The equation of state of the Kondo lattice model on the diamond chain

Spin-½ electrons move on an infinite one-dimensional lattice with sites A, B and C in each cell. Each site i also has a localized spin ½, labelled i′. Each cell's bonds, with the far end's cell offset in brackets, are A–B, A–C, B–A(1), C–A(1). Coordination numbers are 4 for A, and 2 for B and C.

  H = −Σ_bonds t T_ij + Σ_sites J_K S_i·S_i′,

with T_ij = Σ_σ (c†_iσ c_jσ + h.c.), n_i = n_i↑ + n_i↓ and S_i the spin at i. Here t = 1 and J_K = 1. Let e(n) be the ground-state energy per site at n electrons per site. What do bounds on it prove about the chemical potential, the charge gap at n = 2/3 and phase separation?

Bounds are rounded outwards (lower ones down, upper ones up), the lines' intercepts down and trial values Φ up; a tiny safety margin can shift even round values. Percentages come from the printed numbers.

Lower bounds come from Anderson's argument. In a symmetry-averaged state equivalent terms have equal means, so one cell of H − μ Σ n_i has the same mean as any cluster operator h with the same total coefficient for each type of term. That mean is at least the lowest level of h over all particle numbers. The equivalent sites are B ~ C. The coefficients are optimized on the sites A0 B0 A1, and then on A0 B0 C0 A1 B1, there with T_ij and S_i·S_j allowed on further pairs, in 4 s a point. Sites are named by position, so B1 is site B of cell 1. Upper bounds are from matrix-product states of bond dimension up to 56. The gap between the two is given relative to the energy that the upper bound gains over uncorrelated sites, filled at random so as to minimize just the on-site terms.

At n = 2/3, with sites numbered from 1 as listed, the coefficients on three sites, at μ = −1.39, round to
  h = −4(T_12 + T_23)/2 + (S_1·S_1′ + S_3·S_3′)/2 + 2 S_2·S_2′ + 1.39(n_1 + n_3)/2 + 2.78 n_2.
With 0, 1, 2, … electrons the lowest levels are about 0.00, −1.88, −2.662, −2.23, −1.26, 2.50, 8.34. The proved minimum gives e ≥ [−2.6616 − 1.39 × 2]/3 ≥ −1.814.

The table's other lower bounds, including all those on 5 sites, come from separate certificates that are not shown. Unless stated otherwise, what follows uses the better lower bound in each row. Each certificate holds at every density, as a line of slope μ below e(n).
n | lower bound, 3 sites | lower bound, 5 sites | upper bound | uncorrelated sites | gap | the better bound's line
1/6 | −0.554 | −0.542 | −0.499 | −0.125 | 11% | −0.001 − 3.25n
1/3 | −1.072 | −0.989 | −0.889 | −0.250 | 16% | −0.137 − 2.556n
1/2 | −1.472 | −1.292 | −1.153 | −0.375 | 18% | −0.663 − 1.258n
2/3 | −1.814 | −1.447 | −1.313 | −0.500 | 16% | −1.025 − 0.634n
5/6 | −1.945 | −1.539 | −1.394 | −0.625 | 19% | −1.126 − 0.496n
1 | −2.016 | −1.605 | −1.459 | −0.750 | 21% | −1.605
7/6 | −1.945 | −1.539 | −1.394 | −0.625 | 19% | −2.118 + 0.496n
Exactly, e(0) = 0 and e(2) = 0.

Since e is convex, its slopes on either side of n lie between those of any chords to a lower and a higher density. The best chords give:
  n = 1/6: μ ≥ (−0.542 − 0)/(1/6) ≥ −3.26 and μ ≤ (−0.889 + 0.542)/(1/6) ≤ −2.08
  n = 1/3: μ ≥ (−0.989 + 0.499)/(1/6) ≥ −2.94 and μ ≤ (−1.153 + 0.989)/(1/6) ≤ −0.98
  n = 1/2: μ ≥ (−1.292 + 0.499)/(1/3) ≥ −2.38 and μ ≤ (−1.459 + 1.292)/0.5 ≤ −0.33
  n = 2/3: μ ≥ (−1.447 + 0.889)/(1/3) ≥ −1.68 and μ ≤ (−1.459 + 1.447)/(1/3) ≤ −0.03
  n = 5/6: μ ≥ (−1.539 + 1.153)/(1/3) ≥ −1.16 and μ ≤ (−1.394 + 1.539)/(1/3) ≤ 0.44
  n = 1: μ ≥ (−1.605 + 1.313)/(1/3) ≥ −0.88 and μ ≤ (−1.394 + 1.605)/(1/6) ≤ 1.27
  n = 7/6: μ ≥ (−1.539 + 1.394)/(1/3) ≥ −0.44 and μ ≤ (0 + 1.539)/(5/6) ≤ 1.85
The charge gap at n = 2/3, the jump of the slope, is at most −0.03 + 1.68 = 1.65. Chords cannot show that it is positive.

If two densities coexist, e is linear between them. That rules out these pairs, and any that enclose them:
  0 and 1/3: mixed with weights 1/2 and 1/2, they have energy at least −0.495, but e(1/6) ≤ −0.499;
  1/6 and 2/3: mixed with weights 2/3 and 1/3, they have energy at least −0.844, but e(1/3) ≤ −0.889;
  1/3 and 1: mixed with weights 1/2 and 1/2, they have energy at least −1.297, but e(2/3) ≤ −1.313;
  1 and 2: mixed with weights 5/6 and 1/6, they have energy at least −1.338, but e(7/6) ≤ −1.394.

At a given μ the density minimizes e − μn. A line a + sn and a trial value Φ of e − μn then require a + (s − μ)n ≤ Φ.
  At μ = −2.5 the state with n = 1/6 reaches −0.082, so n ≥ (−0.082 + 0.001)/(−3.25 + 2.5) ≥ 0.10 and n ≤ (−0.082 + 0.663)/(−1.258 + 2.5) ≤ 0.47.
  At μ = −1.8 the state with n = 1/3 reaches −0.289, so n ≥ (−0.289 + 0.137)/(−2.556 + 1.8) ≥ 0.20 and n ≤ (−0.289 + 1.025)/(−0.634 + 1.8) ≤ 0.64.
  At μ = −1 the state with n = 1/2 reaches −0.653, so n ≥ (−0.653 + 0.137)/(−2.556 + 1) ≥ 0.33 and n ≤ (−0.653 + 1.126)/(−0.496 + 1) ≤ 0.94.
  At μ = −0.3 the state with n = 1 reaches −1.159, so n ≥ (−1.159 + 0.663)/(−1.258 + 0.3) ≥ 0.51 and n ≤ (−1.159 + 2.118)/(0.496 + 0.3) ≤ 1.21.